A sum of squares for the extended Hubbard model on a triangle

The operator cᵢσ removes an electron of spin σ, with nᵢσ = c†ᵢσcᵢσ and nᵢ = nᵢ↑ + nᵢ↓. Summing over both spins, over all sites and over the bonds 1–2, 1–3, 2–3, H = −Σ t(c†ᵢσcⱼσ + h.c.) + Σ U nᵢ↑nᵢ↓ + Σ V nᵢnⱼ. There are N particles. Enclose the lowest eigenvalue E₀ for
  t = 2; U = 3; V = 1; N = 2

Bounds are rounded outwards (lower ones down, upper ones up). Unless stated otherwise, percentages come from the rounded numbers as printed.

The aim is to write the energy as a constant plus squares A†A, whose means cannot be negative. H is unchanged by complex conjugation, ↑ ↔ ↓ and the site permutations (1 2 3) and (1 2). Average the ground state over the group that these generate, and write ≃ between operators that then have equal means. Then H ≃ −24c†₁↑c₂↑ + 9n₁↑n₁↓ + 6n₁↑n₂↑ + 6n₁↑n₂↓. Take
  A₁ = 5n₁↓ − 6c†₁↓c₃↓ + 2n₁↑n₁↓ − n₁↑n₃↓ + n₁↓n₂↑
    A₁†A₁ = 25n₁↓ + 36n₃↓ + 24n₁↑n₁↓ + n₁↑n₃↓ + 11n₁↓n₂↑ − 36n₁↓n₃↓ + 4n₁↑n₁↓n₂↑ − 14n₁↑n₁↓n₃↓ − 2n₁↑n₁↓n₂↑n₃↓ − (30c†₁↓c₃↓ + 12n₁↑c†₁↓c₃↓ + 6n₂↑c†₁↓c₃↓ + h.c.) ≃ 61n₁↑ − 60c†₁↑c₂↑ + 24n₁↑n₁↓ − 36n₁↑n₂↑ + 12n₁↑n₂↓ − 24n₁↑c†₁↓c₂↓ − 12n₁↑c†₂↓c₃↓ − 10n₁↑n₁↓n₂↑ − 2n₁↑n₁↓n₂↑n₃↓
  A₂ = c†₁↑c†₁↓ − c†₁↓c†₂↑ − c†₁↓c†₃↑ (a Q condition, as squares of pairs c†c† are called)
    A₂†A₂ = 3 − n₁↑ − 3n₁↓ − n₂↑ − n₃↑ + n₁↑n₁↓ + n₁↓n₂↑ + n₁↓n₃↑ − (c†₁↑c₂↑ + c†₁↑c₃↑ + c†₂↑c₃↑ − n₁↓c†₁↑c₂↑ − n₁↓c†₁↑c₃↑ − n₁↓c†₂↑c₃↑ + h.c.) ≃ 3 − 6n₁↑ − 6c†₁↑c₂↑ + n₁↑n₁↓ + 2n₁↑n₂↓ + 4n₁↑c†₁↓c₂↓ + 2n₁↑c†₂↓c₃↓
  (Σn − 2) ≃ −2 + 6n₁↑, whose mean is 0
Let W = 3A₁†A₁ + 18A₂†A₂ − 13(Σn − 2), and compare it with the energy term by term:
operator | coefficient in W | in 12H
c†₁↑c₂↑ | 3·(−60) + 18·(−6) = −288 | −288
n₁↑n₁↓ | 3·24 + 18 = 90 | 108
n₁↑n₂↑ | 3·(−36) = −108 | 72
n₁↑n₂↓ | 3·12 + 18·2 = 72 | 72
n₁↑ | 3·61 + 18·(−6) − 13·6 = −3 | 0
n₁↑n₁↓n₂↑ | 3·(−10) = −30 | 0
n₁↑c†₁↓c₂↓ | 3·(−24) + 18·4 = 0 | 0
n₁↑c†₂↓c₃↓ | 3·(−12) + 18·2 = 0 | 0
n₁↑n₁↓n₂↑n₃↓ | 3·(−2) = −6 | 0
1 | 18·3 − 13·(−2) = 80 | 0
So 12H ≃ W − 80 + 3n₁↑ + 18n₁↑n₁↓ + 180n₁↑n₂↑ + 30n₁↑n₁↓n₂↑ + 6n₁↑n₁↓n₂↑n₃↓. As ⟨W⟩ ≥ 0 and products of n's have means in [0, 1] and the other terms in [−½, ½], E₀ ≥ −20/3 ≥ −6.6667.

For an upper bound, take the state (unnormalized; a ket lists its sites' occupations 0, ↑, ↓ or 2, and its own creation operators stand in the order of those sites, ↑ before ↓):
  5|200⟩ + 6|↑↓0⟩ + 6|↑0↓⟩ − 6|↓↑0⟩ − 6|↓0↑⟩ + 5|020⟩ + 6|0↑↓⟩ − 6|0↓↑⟩ + 5|002⟩ on sites 1, 2 and 3, with ⟨c†₁↑c₂↑⟩ = ⟨c†₁↓c₂↓⟩ = ⟨c†₁↑c₃↑⟩ = ⟨c†₁↓c₃↓⟩ = ⟨c†₂↑c₃↑⟩ = ⟨c†₂↓c₃↓⟩ = 32/97, ⟨n₁↑n₁↓⟩ = ⟨n₂↑n₂↓⟩ = ⟨n₃↑n₃↓⟩ = 25/291, ⟨n₁↑n₂↑⟩ = ⟨n₁↓n₂↓⟩ = ⟨n₁↑n₃↑⟩ = ⟨n₁↓n₃↓⟩ = ⟨n₂↑n₃↑⟩ = ⟨n₂↓n₃↓⟩ = 0, ⟨n₁↑n₂↓⟩ = ⟨n₁↓n₂↑⟩ = ⟨n₁↑n₃↓⟩ = ⟨n₁↓n₃↑⟩ = ⟨n₂↑n₃↓⟩ = ⟨n₂↓n₃↑⟩ = 12/97
This gives −24·(32/97) = −768/97 from the hopping and 9·(25/291) + 6·(12/97) = 147/97 from the interaction. So ⟨H⟩ = −621/97 ≤ −6.4020.

Hence −6.6667 ≤ E₀ ≤ −6.4020, a gap of 3.3% of the energy that the trial state gains by hopping (7.918). Numerically (uncertified) E₀ ≈ −6.4031, so the lower bound has over 99% of the slack. Of the unrounded lower bound's slack in the ground state, in shares rounded to add up, the squares in turn hold 12%, 6%, and the leftover terms 82%.